Sturmian bounds for H₆⁵⁺ as a piece of the body-centred cubic lattice

Nuclei 1–6, each of charge 1, are fixed at (0,0,1), (0,2,1), (1,1,0), (1,3,0), (2,0,1) and (3,1,2), in units of 1.5/√3. An electron in ℝ³, at distances r₁, …, r₆ from them, has H = −½Δ − 1/r₁ − … − 1/r₆ in atomic units. We enclose its ground energy E.

Bounds are rounded outwards (lower ones down, upper ones up), and the ratios Mv/v up for E's lower bound and down for its upper one. Gaps and percentages of −E come from the printed bounds.

The point group is C₁, and no two sites are equivalent. The table gives the distances Rᵢⱼ, the potential of the other charges Zⱼ, and ⟨H⟩ (rounded up) in each nucleus's own 1s orbital. Distances, overlaps and matrices are shown rounded, but used unrounded.
site | to 1 | to 2 | to 3 | to 4 | to 5 | to 6 | Σ Zⱼ/Rᵢⱼ | 1s energy
1 | 0 | 1.73 | 1.5 | 2.87 | 1.73 | 2.87 | 2.52 | −2.82
2 | 1.73 | 0 | 1.5 | 1.5 | 2.45 | 2.87 | 2.67 | −2.93
3 | 1.5 | 1.5 | 0 | 1.73 | 1.5 | 2.45 | 2.99 | −3.17
4 | 2.87 | 1.5 | 1.73 | 0 | 2.87 | 3 | 2.27 | −2.62
5 | 1.73 | 2.45 | 1.5 | 2.87 | 0 | 1.5 | 2.67 | −2.93
6 | 2.87 | 2.87 | 2.45 | 3 | 1.5 | 0 | 2.10 | −2.49
Site 3 gives E ≤ −3.17, and merging all 6 units of charge gives E ≥ −18.

In the inner product of −½Δ + k²/2, k/rᵢ = Σₙ Pᵢₙ/n, where Pᵢₙ projects on the n² Sturmians of shell n about site i (hydrogen orbitals, all with exponent k). So H ≥ −k²/2 exactly when K = Σ ZᵢPᵢₙ/n is at most k (Birman–Schwinger). Past shell N, replacing 1/n by 1/(N+1) raises K and gives a lower bound on E, while replacing it by 0 gives an upper bound. As Σₙ Pᵢₙ = 1, either leaves a finite matrix.

For N = 1, K ≤ 3 + ½Σ ZᵢPᵢ₁, and that sum's nonzero eigenvalues are those of Mᵢⱼ = S(Rᵢⱼ)Zⱼ, with the overlap S(R) = (1+kR)e^(−kR). For a positive v, the top one lies between the least and greatest (Mv)ᵢ/vᵢ (Collatz–Wielandt). At k = 3.6, S(1.5) = 0.029, S(1.73) = 0.014, S(2.45) = 0.0015 and the rest are under 0.0005. Here are M and a v:
M | 1 | 2 | 3 | 4 | 5 | 6 | v | Mv/v
1 | 1 | 0.014 | 0.029 | <0.001 | 0.014 | <0.001 | 1 | 1.058
2 | 0.014 | 1 | 0.029 | 0.029 | 0.001 | <0.001 | 1 | 1.074
3 | 0.029 | 0.029 | 1 | 0.014 | 0.029 | 0.001 | 1 | 1.103
4 | <0.001 | 0.029 | 0.014 | 1 | <0.001 | <0.001 | 1 | 1.045
5 | 0.014 | 0.001 | 0.029 | <0.001 | 1 | 0.029 | 1 | 1.074
6 | <0.001 | <0.001 | 0.001 | <0.001 | 0.029 | 1 | 1 | 1.032
So K ≤ 3 + 1.103/2 ≤ 3.6, and E ≥ −6.48.
For the upper bound, K ≥ Σ ZᵢPᵢ₁. At k = 1.75, S(1.5) = 0.263, S(1.73) = 0.195, S(2.45) = 0.073, S(2.87) = 0.040 and S(3) = 0.033. Here are M and a v:
M | 1 | 2 | 3 | 4 | 5 | 6 | v | Mv/v
1 | 1 | 0.195 | 0.263 | 0.040 | 0.195 | 0.040 | 4 | 1.766
2 | 0.195 | 1 | 0.263 | 0.263 | 0.073 | 0.040 | 4 | 1.812
3 | 0.263 | 0.263 | 1 | 0.195 | 0.263 | 0.073 | 5 | 1.776
4 | 0.040 | 0.263 | 0.195 | 1 | 0.040 | 0.033 | 3 | 1.801
5 | 0.195 | 0.073 | 0.263 | 0.040 | 1 | 0.263 | 4 | 1.756
6 | 0.040 | 0.040 | 0.073 | 0.033 | 0.263 | 1 | 2 | 1.914
So K reaches 1.756 ≥ 1.75, and E ≤ −1.53125.

More shells, with k tuned, give these bounds in interval arithmetic.
N | functions | tail 6/(N+1) | lower | upper | gap/(−E) | time
1 | 6 | 3 | −6.27 | −1.56 | 131% | 30 ms
2 | 30 | 2 | −4.14 | −2.44 | 47% | 20 ms
3 | 84 | 3/2 | −3.73 | −3.11 | 17% | 30 ms
4 | 180 | 6/5 | −3.64 | −3.45 | 5.3% | 50 ms
6 | 546 | 6/7 | −3.613 | −3.582 | 0.86% | 0.3 s
8 | 1224 | 2/3 | −3.607 | −3.593 | 0.39% | 1.8 s
9 | 1710 | 3/5 | −3.6051 | −3.5957 | 0.26% | 3.5 s
From N = 6 to 9 the gap falls like N^−2.9. The upper bound passes site 3's −3.17 by N = 4. An uncertified Ritz calculation in 294 Gaussians gives −3.6016.

A cut only misprices the weight beyond it. Here, uncertified, are the N = 9 trial state's weights ⟨Pᵢₙ⟩ in percent, the Gaussians' ⟨1/rᵢ⟩ = −∂E/∂Zᵢ, and the same derivative of the N = 2 lower bound.
site | n=1 | 2 | 3 | 4 | 5 | 6 | n>6 | ⟨1/rᵢ⟩ | at N=2
1 | 14.0 | 31.6 | 36.4 | 14.3 | 1.6 | 0.8 | 1.3 | 0.767 | 1.08
2 | 17.4 | 32.3 | 32.5 | 13.3 | 2.3 | 0.8 | 1.4 | 0.806 | 1.14
3 | 38.5 | 40.8 | 16.9 | 2.2 | 0.7 | 0.3 | 0.6 | 1.09 | 1.40
4 | 5.2 | 17.2 | 32.8 | 28.9 | 10.9 | 2.4 | 2.6 | 0.578 | 0.909
5 | 14.8 | 28.6 | 32.8 | 17.6 | 3.7 | 1.0 | 1.5 | 0.757 | 1.05
6 | 2.0 | 8.5 | 23.4 | 33.6 | 22.6 | 5.8 | 4.1 | 0.470 | 0.797
So ⟨−½Δ⟩ ≈ −3.602 + 0.767 + 0.806 + 1.09 + 0.578 + 0.757 + 0.470 ≈ 0.87. Cutting only some sites from 6 shells to 2 drops the lower bound from −3.613 to −3.762 for {6} (4.1% of −E), −3.711 for {4} (2.7%), −3.665 for {5} (1.4%), −3.653 for {2} (1.1%), −3.651 for {1} (1.1%) and −3.624 for {3} (0.31%).

Taking one nucleus away, with the others fixed, releases its repulsion less the rise in E:
removed | N | new E | repulsion lost | net energy released
1 | 8 | [−2.948, −2.935] | [2.5176, 2.5177] | [1.847, 1.870]
2 | 8 | [−2.941, −2.928] | [2.6670, 2.6671] | [1.989, 2.013]
3 | 10 | [−2.7127, −2.7056] | [2.9855, 2.9856] | [2.086, 2.103]
4 | 8 | [−3.093, −3.081] | [2.2736, 2.2737] | [1.749, 1.771]
5 | 8 | [−2.980, −2.967] | [2.6670, 2.6671] | [2.028, 2.052]
6 | 8 | [−3.1669, −3.1571] | [2.1045, 2.1046] | [1.656, 1.676]
Losing nucleus 3 provably releases most among these.